Combining N-representability conditions on a budget: 8 electrons in 8 orbitals of triplet tetramethyleneethane with its C2–C4–C6–H13 dihedral at 90°

Triplet tetramethyleneethane (C₆H₈, SMILES C=C([CH2])C(=C)[CH2], with its heavy atoms numbered from the left), turned about its C4–C6 bond so that the dihedral C2–C4–C6–H13 is 90° (from 1°). Bond lengths in Å: C4–C5 1.38; C5–H12, C6–H14 1.08. We keep 8 electrons in 8 localized ROHF/6-31G* orbitals of the triplet, and freeze the other 36. Filled in the mean field: 1 = σ(C6–H14), 2 = σ(C5–H12), 3 = π(C4–C5). Half filled: 4 = p(C1) − p(C3), 5 = p(C6). Empty: 6 = π*(C4–C5), 7 = σ*(C6–H14), 8 = σ*(C5–H12).

H = Σ h_pq E_pq + ½ Σ (pq|rs)(E_pq E_rs − δ_qr E_ps), where E_pq = a_p†a_q + b_p†b_q, and a and b annihilate up and down electrons. Our bounds are for this finite model, defined by these rounded integrals, with h_pq = h_qp, (pq|rs) = (qp|rs) = (rs|pq) and all others zero. Repulsion integrals under 5 were replaced by their mean field. All energies are in millihartree.
h11 = −2800, h22 = −2804, h33 = −2410, h44 = −1397, h55 = −2367, h66 = −2166, h77 = −1875, h88 = −1878, h13 = 41, h14 = 4, h15 = −12, h16 = −14, h17 = −185, h23 = 1, h24 = 1, h25 = 13, h28 = −175, h34 = 6, h36 = 40, h37 = 2, h45 = −1, h46 = −1, h47 = −1, h48 = 12, h58 = 16, h67 = 61, h68 = 1, h78 = −3
(11|11) = 695, (11|22) = 182, (11|33) = 225, (11|44) = 155, (11|55) = 469, (11|66) = 238, (11|77) = 643, (11|88) = 179, (22|22) = 702, (22|33) = 368, (22|44) = 132, (22|55) = 210, (22|66) = 384, (22|77) = 181, (22|88) = 648, (33|33) = 444, (33|44) = 178, (33|55) = 258, (33|66) = 457, (33|77) = 226, (33|88) = 368, (44|44) = 401, (44|55) = 170, (44|66) = 183, (44|77) = 153, (44|88) = 134, (55|55) = 536, (55|66) = 274, (55|77) = 462, (55|88) = 207, (66|66) = 499, (66|77) = 239, (66|88) = 385, (77|77) = 646, (77|88) = 179, (88|88) = 649
(15|15) = 40, (16|16) = 6, (17|17) = 155, (23|23) = 18, (26|26) = 23, (28|28) = 157, (36|36) = 135, (38|38) = 12, (57|57) = 26, (68|68) = 17
(11|13) = 13, (11|14) = −5, (11|16) = 43, (11|17) = 5, (11|28) = 6, (11|36) = 43, (11|37) = −26, (11|45) = 5, (11|67) = 15, (22|15) = 10, (22|16) = −12, (22|17) = 16, (22|25) = −14, (22|28) = 5, (22|36) = −109, (22|37) = 17, (22|48) = −5, (22|58) = −8, (22|67) = −10, (33|13) = −8, (33|16) = −17, (33|17) = 26, (33|28) = 73, (33|34) = −6, (33|37) = 19, (44|15) = −8, (44|17) = 8, (44|28) = 14, (44|36) = 25, (55|13) = −5, (55|16) = 18, (55|17) = 103, (55|28) = 11, (55|36) = 47, (55|37) = −13, (55|45) = 5, (55|58) = 5, (55|67) = 18, (66|13) = −10, (66|16) = −19, (66|17) = 32, (66|25) = −5, (66|28) = 83, (66|34) = −6, (66|36) = 16, (66|37) = 19, (66|46) = −5, (77|13) = 11, (77|14) = −5, (77|16) = 37, (77|17) = −10, (77|28) = 7, (77|36) = 43, (77|37) = −27, (77|45) = 5, (77|67) = 14, (88|15) = 9, (88|16) = −12, (88|17) = 15, (88|25) = −12, (88|28) = −7, (88|36) = −106, (88|37) = 17, (88|48) = −5, (88|58) = −6, (88|67) = −10
(13|17) = −10, (13|36) = −11, (15|57) = 27, (16|28) = −5, (17|36) = 10, (17|37) = 7, (17|67) = 15, (23|26) = −20, (23|38) = 12, (23|68) = −15, (25|36) = 5, (26|38) = −14, (26|68) = 17, (28|36) = −35, (28|37) = 6, (36|37) = −5, (36|67) = 14, (38|68) = −14

What is the best lower bound on the energy E of the lowest triplet that we can find, if the conditions that we add to P, Q and G may cost 4000 in all? The variational 2-RDM (two-electron reduced density matrix) lower bound, or bootstrap, is a semidefinite program. Its unknowns are the one- and two-body moments (expectation values), and it minimizes ⟨H⟩ under conditions that the true state meets. The moments that it finds, the minimizer, need not be those of any state. They can be taken real, and averaged over spin rotations. For an open shell, averaging over rotations makes the program smaller but the bound weaker. We start with the sum rules ⟨N⟩ = 8, ⟨E_pq N⟩ = 8⟨E_pq⟩ and ⟨S²⟩ = 2, and with ⟨O†O⟩ ≥ 0 for every O that removes two electrons (the P condition), adds two (Q) or moves one (G).

For orbital 1, say, n1 = E11, m1 = 2 − n1, q1 = n1 − 1, S1 is its spin, and z1, s1 and d1 project on zero, single and double occupation. A configuration lists the number of electrons in each orbital. The upper bound comes from a trial state, here the lowest triplet eigenvector, at −12011.149. Its main configurations, with their weights rounded down, are 22211000 94.4%, 22011200 3.5%, 02211020 0.71%, 20211002 0.69%, 12211010 0.20%, 21111101 0.16%. Numbers are computed in floating point unless they are called proved. Proved bounds are rounded outwards. Unproved energies and gains can be off by 1 in their last digit, as we round them so that they add up. Working uses the printed numbers, an expectation value given without working uses the unrounded moments, and a 0 may be a small number rounded.

P, Q and G give −12014.744, which leaves a gap of 3.595. We show a few of the moments, rounded, in units of 10⁻⁵. We mostly pick ones that differ a lot from the trial state's, or that a test below depends on.
moment | meaning | trial state | minimizer
d8 | σ*(C5–H12) doubly occupied | 740 | 889
z1 | σ(C6–H14) empty | 754 | 943
z2 | σ(C5–H12) empty | 751 | 896
S1·S5 | spin correlation of σ(C6–H14) and p(C6) | −82 | 156
S3·S4 | spin correlation of π(C4–C5) and orbital 4 | 1 | 1368
S4·S5 | spin correlation of orbital 4 and p(C6) | 24928 | 20704
E82² | a pair from σ(C5–H12) to σ*(C5–H12) | −17099 | −18129
Against the trial state, the minimizer changes the terms of H that move no electrons by +4.73. Among the others, it saves most on moving a pair from σ(C5–H12) to σ*(C5–H12) (−1.62), then an electron from σ(C6–H14) to σ*(C6–H14) (−1.25), then a pair from σ(C6–H14) to σ*(C6–H14) (−1.13).

Erdahl's T1 condition is ⟨O†O + OO†⟩ ≥ 0 for any sum O of products of three annihilators. The three-body terms cancel. T2 is like T1, but for products of a creator followed by two annihilators. The negative eigenvalues of the whole T1 matrix, over spin orbitals, add up to −19813 in those units, with most weight on products of the orbitals 346 (16%), 157 (7%), 147 (6%) and 356 (6%). Those of T2 add up to −76004, led by 3†34 (5%), 4†36 (4%), 6†46 (3%) and 6†36 (2%).

To find the numbered tests, we scan thousands of simple inequalities at the minimizer, and pick a few that it breaks, favouring short ones with a large estimated gain.

(1) An odd number of electrons in p(C6) leaves a net spin. With Y = q5 and T = 2 S1 − S5, Y + 2Tz is odd, so its square is at least 1, and averaging over rotations gives 3Y² + 4T² ≥ 3.
⟨Y²⟩ = ⟨1 − s5⟩ = 100000 − 99885 = 115
⟨T²⟩ = ⟨3 s1 + ¾ s5 − 4 S1·S5⟩ = 3(27) + ¾(99885) − 4(156) ≈ 74371
⟨3Y² + 4T² − 3⟩ = 3(115) + 4(74371) − 300000 = −2171, which is impossible. The trial state gives 4190.

(2) The spin of σ(C5–H12) can't pair fully with π(C4–C5) and σ*(C5–H12) at once. They have spin j ≤ 1, and its product with a spin ½ is at least −(j + 1)/2. So S2·(S3 + S8) ≥ −s2.
⟨s2 + S2·S3 + S2·S8⟩ = 57 + (−73) + (−33) = −49, which is impossible. The trial state gives 23.2. Mixing in 49/72.2 ≈ 68% of the trial state would repair it, so alone it can close at most that much of the gap.

(3) An odd number of electrons in π(C4–C5), orbital 4 and π*(C4–C5) leaves a net spin. With Y = m3 − q4 − n6 and T = 2 S1 + S3 − S4 + S6, Y + 2Tz is odd, so 3Y² + 4T² ≥ 3.
⟨Y²⟩ = ⟨1 + m3 + n6 + 2 z3 − s4 + 2 d6 − 2 m3q4 − 2 m3n6 + 2 q4n6⟩ = 100000 + 8063 + 7973 + 2(3877) − 99922 + 2(3899) − 2(176) − 2(15728) + 2(172) = 202
⟨T²⟩ = ⟨3 s1 + ¾ s3 + ¾ s4 + ¾ s6 + 4 S1·S3 − 4 S1·S4 + 4 S1·S6 − 2 S3·S4 + 2 S3·S6 − 2 S4·S6⟩ = 3(27) + ¾(308) + ¾(99922) + ¾(176) + 4(−3) − 4(336) + 4(−3) − 2(1368) + 2(−76) − 2(428) = 70273.5
⟨3Y² + 4T² − 3⟩ = 3(202) + 4(70273.5) − 300000 = −18300, which is impossible. The trial state gives 3530.

(4) The spin of π(C4–C5) can couple to σ*(C5–H12) only while that holds one electron, and S3·S8 is −¾ in a singlet and ¼ in a triplet. So S3·S8 ≤ ¼ s8.
⟨¼ s8 − S3·S8⟩ = ¼(56) − 84 = −70, which is impossible. The trial state gives 19. So alone it can close at most 70/89 ≈ 79% of the gap.

Braces limit O to some orbitals. Three sets in braces give the orbitals for each of O's three factors. We can ask that a few orbitals have a positive reduced density matrix, with only the electron numbers and spins that the other orbitals can complete. Its higher moments are new unknowns, shared with any other condition on those orbitals.
A condition's cost is its number of Lagrange multipliers: one for an equation or inequality, and r(r + 1)/2 for each spin block with r rows, which makes 6304 for P, Q and G. Its least eigenvalue is that of its matrix at the current minimizer, in the moments' units, with a row for each distinct product of operators. Its gain is the rise in the bound when we add it and solve again. A density matrix has a row for each allowed state. Higher moments are chosen to make the least eigenvalue as large as possible, even where kept conditions share them.
These are the candidates, each tried on its own. Some come from the tests. The others are of types drawn at random, with any orbitals picked from many choices for a large estimated gain, at this minimizer or at the one with another candidate added.
condition | cost | least eigenvalue | gain
(a) (4) alone | 1 | – | 0.052
(b) (2) alone | 1 | – | 0.028
(c) T1 on {1,5}{5,7}{1,6,7} | 130 | −533 | 1.032
(d) T2 on {1,6,7}†{5}{1,6,7} | 216 | −649 | 1.198
(e) T2 on {2,3,8} | 423 | −173 | 0.121
(f) T2 on {1,6,7}†{4,5}{1,6,7} | 837 | −656 | 1.219
(g) density matrix of {1,5,6,7} | 943 | −14 | 1.357
(h) T1 on {6,8}{2,3,5,6}{2,3,4,5,6,7} | 1987 | −1384 | 1.367

Do the gains add? We try some pairs.
conditions | cost | sum of their gains | gain together
(a) and (f) | 838 | 1.271 | 1.254
(a) and (g) | 944 | 1.409 | 1.387
(a) and (h) | 1988 | 1.419 | 1.367
(b) and (e) | 424 | 0.149 | 0.121
(b) and (f) | 838 | 1.247 | 1.239
(c) and (e) | 553 | 1.153 | 1.157
(c) and (h) | 2117 | 2.399 | 2.301
(d) and (g) | 1159 | 2.555 | 1.357
(d) and (h) | 2203 | 2.565 | 2.508
(e) and (g) | 1366 | 1.478 | 1.480
(f) and (g) | 1780 | 2.576 | 1.373
(g) and (h) | 2930 | 2.724 | 2.682
Of these pairs, (f) and (g) overlap most, by 1.203. (c) and (e) help each other most, by 0.004.

These are all the combinations that fit the budget and leave no room for another candidate.
conditions | cost | sum of their gains | gain together
(a), (b), (c), (d), (e), (f) and (g) | 2551 | 5.007 | 1.498
(a), (b), (c), (d), (e), (f) and (h) | 3595 | 5.017 | 2.662
(a), (b), (c), (d), (e), (g) and (h) | 3701 | 5.155 | 2.797
(a), (b), (c), (f), (g) and (h) | 3899 | 5.055 | 2.720
(a), (b), (d), (f), (g) and (h) | 3985 | 5.221 | 2.720
We keep (a), (b), (c), (d), (e), (g) and (h). Adding up the separate gains would have chosen (a), (b), (d), (f), (g) and (h), and lost 0.077.

The gap is now 0.798. What is still wrong with the minimizer? The unit is now 10⁻⁴.
moment | meaning | trial state | minimizer
d7 | σ*(C6–H14) doubly occupied | 76 | 77
S1·S2 | spin correlation of σ(C6–H14) and σ(C5–H12) | 0 | 10
S1·S4 | spin correlation of σ(C6–H14) and orbital 4 | 4 | 38
S4·S7 | spin correlation of orbital 4 and σ*(C6–H14) | 3 | 42
E62E83 | electrons from σ(C5–H12) to π*(C4–C5) and from π(C4–C5) to σ*(C5–H12) | 264 | 339
Against the trial state, the minimizer changes the terms of H that move no electrons by +1.73. Among the others, it saves most on moving two electrons from σ(C5–H12) and π(C4–C5) to π*(C4–C5) and σ*(C5–H12) (−0.45), then a pair from π(C4–C5) to π*(C4–C5) (−0.38), then an electron from σ(C6–H14) to π(C4–C5) (−0.28).

The negative eigenvalues of T1 add up to −1079, led by 147 (10%), 157 (7%), 128 (6%) and 127 (5%). Those of T2 add up to −4172, led by 4†17 (3%), 1†14 (3%), 7†47 (3%) and 5†17 (2%).

(5) W = S5·S7 − 3 S4·S7 vanishes unless σ*(C6–H14) has an unpaired electron. If only orbital 5 has one too, W ≥ −¾, and if only 4 has, W ≥ −¾. If both have, W is −½ in the quartet and ½ ± ½√13 in the doublets. So, rounding down, W ≥ −(11/8) s7.
⟨(11/8) s7 + S5·S7 − 3 S4·S7⟩ = (11/8)(32) + (−13) − 3(42) = −95, which is impossible. The trial state gives 19.9.

(6) While σ(C6–H14) holds one electron, the other orbitals have spin ½ or 3/2, to make 1 in all. Then S1·S = ½(S² + S1² − (S − S1)²) is 1 or −½. So S1·S ≤ s1.
⟨S1·S⟩ = ⟨¾ s1 + S1·S2 + S1·S3 + S1·S4 + S1·S5 + S1·S6 + S1·S7 + S1·S8⟩ = ¾(24) + 10 + (−11) + 38 + (−9) + 0 + 5 + 0 = 51
⟨s1 − S1·S⟩ = 24 − 51 = −27, which is impossible. The trial state gives 6.8.

T2′ extends T2 by letting each of its two squares add its own single annihilators, on any of the same orbitals, to O.
Leaving out each addition in turn would lose 0.000, 0.000, 0.000, 0.000, 0.098, 0.160 and 1.316. So T2 on {1,6,7}†{5}{1,6,7}, for one, could now be dropped. For comparison, P, Q and G would leave 0.366 with all of T1 at a cost of 15792, or 0.030 with all of T2′ at a cost of 164856.

For the member of the multiplet with Sz = S, which S₊ annihilates, instead of the average over rotations, P, Q and G alone would cost 18200 and leave an energy gap of 2.050.

For the conditions that we kept, the Lagrange multipliers write H as a constant plus terms with nonnegative expectation values (a sum-of-squares certificate, too long to print). Rounding them and the trial state, checking in exact arithmetic and rounding the result outwards proves −12011.948 ≤ E ≤ −12011.148.
Evaluating the certificate in the trial state shows where the remaining gap is, rounded so as to add up: 0.040 in P, 0.055 in Q, 0.426 in G, 0.013 in T2 on {2,3,8}, 0.074 in the density matrix of {1,5,6,7} and 0.190 in T1 on {6,8}{2,3,5,6}{2,3,4,5,6,7}. The other conditions have under 0.001 each.